Band minimum with anisotropic spin–orbit coupling, in a rectangular lattice with plane group p2mm

A spin-½ particle in the infinite plane has H = p² + 0.3 p₁σy − 0.15 p₂σx + V, where p₁ and p₂ are the components of −i∇ along ∇x and across it (on the side of ∇y), and

V = 0.2 C₁ + 0.2 C₂ + 0.1 C₃
C₁ = cos y
C₂ = cos x cos y
C₃ = cos 2y

The coordinates are the phases bᵢ·r of the cell's reciprocal basis, so ∇² = ∂x² + 0.75∂y², with energies in units of ħ²b₁²/2m. Reciprocal vectors G = (h, j) have integer entries, and |G|² = h² + 0.75j². Bound its least energy E₁ over all Bloch vectors.

Bounds are rounded outwards (lower ones down, upper ones up), and squared distances are rounded up. Percentages come from the printed numbers.

Term by term V ≥ −(0.2×1 + 0.2×1 + 0.1×1) = −0.5, and subdividing the cell proves V ≥ v = −0.301. First bound E₀, the least energy of p² + V, whose eigenfunction is positive and so fully symmetric.

function | t = p² | mean square
f₁ = 1 | 0 | 1
f₂ = cos y | 0.75 | 1/2
f₃ = cos x | 1 | 1/2
f₄ = cos x cos y | 1.75 | 1/4
f₅ = cos 2y | 3 | 1/2
f₆ = cos x cos 2y | 4 | 1/4
f₇ = cos 3y | 6.75 | 1/2

C₁f₁ = f₂
C₂f₁ = f₄
C₃f₁ = f₅
Vf₁ = 0.2 f₂ + 0.2 f₄ + 0.1 f₅
C₁f₂ = (1/2) f₁ + (1/2) f₅
C₂f₂ = (1/2) f₃ + (1/2) f₆
C₃f₂ = (1/2) f₂ + (1/2) f₇
Vf₂ = 0.1 f₁ + 0.05 f₂ + 0.1 f₃ + 0.1 f₅ + 0.1 f₆ + 0.05 f₇

Orthogonal to f₁ and f₂, p² + V ≥ t + v ≥ 1 − 0.301 = 0.699. So E = −0.033 is a lower bound if the Schur complement of p² + V − E on f₁ and f₂ is nonnegative. Each other function lowers that by at most the product of its couplings over t + v − E, which leaves [[a, b], [b, c]], with
a = 0.033 − 0.01/1.482 − 0.005/2.732 ≥ 0.0244
c = 0.4165 − 0.005/0.732 − 0.005/2.732 − 0.0025/3.732 − 0.00125/6.482 ≥ 0.4069
|b| = |0.1 − 0.005/2.732| ≤ 0.0982
As a > 0 and ac ≥ b², E₀ ≥ −0.033. From above, f₁ + u f₂ has energy (0.2 u + 0.4 u²)/(1 + 0.5 u²), and u = −0.24 gives E₀ ≤ −0.024. More functions give −0.03103 ≤ E₀ ≤ −0.03102.

Without V the least energy is min [p² − 0.3 |p|] = −0.0225, so E₁ ≥ −0.3235. Multiplying the minimizing spinor plane wave by that eigenfunction gives E₁ ≤ E₀ − 0.0225 ≤ −0.0535. Completing squares, H = (p₁ + 0.15σy)² + (p₂ − 0.075σx)² − 0.028125 + V. A gauge field, even a matrix one, can't bring the kinetic energy below that of the spinor's modulus, so this diamagnetic inequality gives E₁ ≥ E₀ − 0.028125 ≥ −0.0592. Or give a share s of p² to the spin terms and the rest to V, and add the two parts' least energies. These rows include the best of s = 0.1, 0.2, …, 0.9:

s | spin part ≥ | lattice part ≥ | E₁ ≥
0.3 | −0.0750 | −0.0426 | −0.1176
0.5 | −0.0450 | −0.0566 | −0.1016
0.7 | −0.0322 | −0.0842 | −0.1164

V's symmetries, with the spin turned to match, and time reversal leave 1/4 of the zone, a quadrilateral with corners Γ = (0, 0), Y = (0, 1/2), X = (1/2, 0) and S = (1/2, 1/2). Keep 82 spinor waves, and use H ≥ p² − 0.3 |p| − 0.301 on the rest, with |p| ≥ |G| − max |k|, in a Schur complement at energy 0.5, to get a lower matrix. Cut the domain into cells, and let μ be the lower matrix's least eigenvalue at k, which is at most the lowest band there. For any point c, μ − |k − c|² is concave in k, so its least value at the corners bounds the whole cell. With rounded entries, eight triangles give E₁ ≥ −0.0546:

corners | μ there | c | squared distance to c | least difference
Γ, Y, (1/4, 1/4) | −0.0320, 0.0573, −0.0101 | (0.08, 0.13) | 0.0191, 0.1091, 0.0397 | −0.0518
Γ, (1/8, 0), (1/8, 1/8) | −0.0320, −0.0536, −0.0461 | (0.12, 0.02) | 0.0147, 0.0004, 0.0083 | −0.0544
(1/8, 0), (3/16, 1/16), (1/8, 1/8) | −0.0536, −0.0507, −0.0461 | (0.14, 0.02) | 0.0006, 0.0037, 0.0085 | −0.0546
(1/8, 0), (1/4, 0), (3/16, 1/16) | −0.0536, −0.0443, −0.0507 | (0.15, 0.01) | 0.0007, 0.0101, 0.0035 | −0.0544
(1/8, 1/8), (1/4, 0), (1/4, 1/4) | −0.0461, −0.0443, −0.0101 | (0.18, 0.07) | 0.0053, 0.0086, 0.0292 | −0.0529
(1/4, 0), X, (1/4, 1/4) | −0.0443, 0.0665, −0.0101 | (0.25, 0.03) | 0.0007, 0.0632, 0.0363 | −0.0464
(1/4, 1/4), Y, S | −0.0101, 0.0573, 0.1643 | (0.2, 0.3) | 0.0044, 0.0700, 0.1200 | −0.0145
(1/4, 1/4), X, S | −0.0101, 0.0665, 0.1643 | (0.29, 0.21) | 0.0028, 0.0772, 0.1072 | −0.0129

Ritz's value at about (0.150, 0), found by the bisection below, gives E₁ ≤ −0.054164. The slack is the distance to the best upper bound, as a share of E₀ − E₁ ≈ 0.0231. Now bisect the worst cell repeatedly, each half keeping its parent's bound if that is better. Here the corner values and distances aren't rounded.

method | E₁ ≥ | slack | time
diamagnetic | −0.0592 | 22% | –
sharing, s = 0.5 | −0.1016 | 205% | –
two triangles | −0.0657 | 50% | 10 ms
eight triangles | −0.054248 | 0.36% | 53 ms
30 triangles | −0.054165 | 0.0043% | 0.2 s

So −0.054165 ≤ E₁ ≤ −0.054164. At Γ the band is at least −0.0320, so the minimum isn't there. The spin terms gain between 1.02 and 1.03 times what they do without V. At other couplings:

spin–orbit terms times | E₀ − E₁ | without V | a near-best k
0.5 | [0.0057, 0.0058] | 0.0056 | (0.07, 0)
1 | [0.0231, 0.0232] | 0.0225 | (0.15, 0)
1.5 | [0.0519, 0.0520] | 0.0506 | (0.22, 0)